Quantum bond vibrations in a C₁₃H₁₁ skeleton with one six-membered ring and one seven-membered ring

In a Su–Schrieffer–Heeger model without Coulomb terms, 13 π electrons in all, each of spin ½, move on 13 carbon atoms, bonded along 1–2–3–4–5–6–7–8–9–3, 7–13–12–11–10–8. The one-electron matrix h has −t on each of the 14 bonds, and each t is the coordinate of its own untruncated oscillator, with the potential (t − 1)²/κ and the quantum ω. In units of an unstrained bond's hopping, κ = 0.5 and ω = 0.1. Enclose the ground energy E, counted from the free oscillators' zero-point energy.

Bounds are rounded outwards (lower ones down, upper ones up), and both terms of a bond's energy are rounded so as to lower it. The tables' gaps come from the printed numbers.

At t = 1, det(x + h) = (x − 1)(x + 1)(x¹¹ − 13x⁹ + 60x⁷ − 119x⁵ − 2x⁴ + 96x³ + 6x² − 21x − 4). The occupied Hückel levels are −2.324, −1.873, −1.496, −1.221, −1.000, −0.658, 0.225, the last singly, which give −16.919. A Lewis structure that doubles 2–3, 4–5, 6–7, 8–9, 10–11, 12–13, at t = 1.5, gives E ≤ −6·2.5 = −15.

At any geometry the electrons' energy is at least −tr|X|, with X = h − μ, and tr|X| ≤ tr(A + XA⁻¹X)/2 for every matrix A > 0. That is quadratic in the t's, so H lies above a set of softened harmonic oscillators. For μ = 0 and a diagonal A, each atom adds −A/2. A bond gains −ct², with c the mean of 1/A on its two atoms, and its ground energy is −c/(1 − κc) + (ω/2)(√(1 − κc) − 1).
A = 2, as in McClelland's bound, gives E ≥ −13·1 − 14(0.6667 + 0.0067) = −22.4276. Better, take A = 1.4 on the one atom with one bond, 1.9 on the nine atoms with two bonds and 2.3 on the three atoms with three bonds:
one bond of type 1–2: c = 165/266, 1 − κc = 367/532, energy −0.8992 − 0.0085
five bonds of type 2–2: c = 10/19, 1 − κc = 14/19, energy −0.7143 − 0.0071
seven bonds of type 2–3: c = 210/437, 1 − κc = 332/437, energy −0.6326 − 0.0065
one bond of type 3–3: c = 10/23, 1 − κc = 18/23, energy −0.5556 − 0.0058
So E ≥ −(1·1.4 + 9·1.9 + 3·2.3)/2 − 1·0.9077 − 5·0.7214 − 7·0.6391 − 1·0.5614 = −22.2498.

From above, relaxing the bonds to t = 1 + κp, with p the bond order, moves the levels to −2.99, −2.43, −1.96, −1.59, −1.35, −0.94, 0.27, at an elastic cost of 2.670. From the unrounded levels, that determinant gives E ≤ −19.577, and mixing in states with one phonon and one electron–hole pair gives E ≤ −19.616 (30 ms). The tables give upper minus lower bound relative to the upper bound's gain over Hückel, here 2.697. The choice A = |X|, with μ at the Fermi level, makes the inequality exact at one geometry, but here μ lies on the half-filled level, so |X| is singular. The first two rows are worked above, and the last bound is a separate certificate with a full matrix A.
A | E ≥ | gap
a number | −22.4276 | 104%
by number of bonds | −22.2498 | 98%
optimized (20 ms) | −19.906 | 11%

The optimized A leaves frequencies of 0.36, 0.44, 0.54, 0.58, 0.66, 0.71, 0.73, 0.79, 0.79, 0.83, 0.84, 0.85, 0.86, 0.88 times ω. Against the determinant it loses 0.329, 37% of that in the potential's minimum and 63% in zero-point energy, while the phonon admixture gains 0.039. Uncertified:
bonds | relaxed t | mean t in the lower bound
1–2 | 1.46 | 1.46
2–3 | 1.18 | 1.19
3–4 | 1.27 | 1.27
3–9 | 1.34 | 1.32
4–5 | 1.31 | 1.31
5–6 | 1.35 | 1.34
6–7, 8–9 | 1.23 | 1.24
7–8 | 1.26 | 1.25
7–13 | 1.31 | 1.30
8–10 | 1.31 | 1.29
10–11, 12–13 | 1.33 | 1.34
11–12 | 1.32 | 1.31

one change | range of relaxed t | E ≥, optimized A | E ≤ | gap
ω = 0.03 | as above | −19.748 | −19.589 | 6.0%
ω = 0.3 | as above | −20.270 | −19.682 | 21%
ω = 0.5 | as above | −20.581 | −19.736 | 30%
ω = 1 | as above | −21.269 | −19.841 | 49%
κ = 0.1 | 1.04 to 1.09 | −17.557 | −17.458 | 18%
κ = 0.2 | 1.08 to 1.18 | −18.152 | −17.998 | 14%
κ = 0.3 | 1.12 to 1.28 | −18.740 | −18.537 | 13%
κ = 1.2 | 1.37 to 2.14 | −23.995 | −23.406 | 9.1%
κ = 1.5 | 1.42 to 2.44 | −25.768 | −25.037 | 9.0%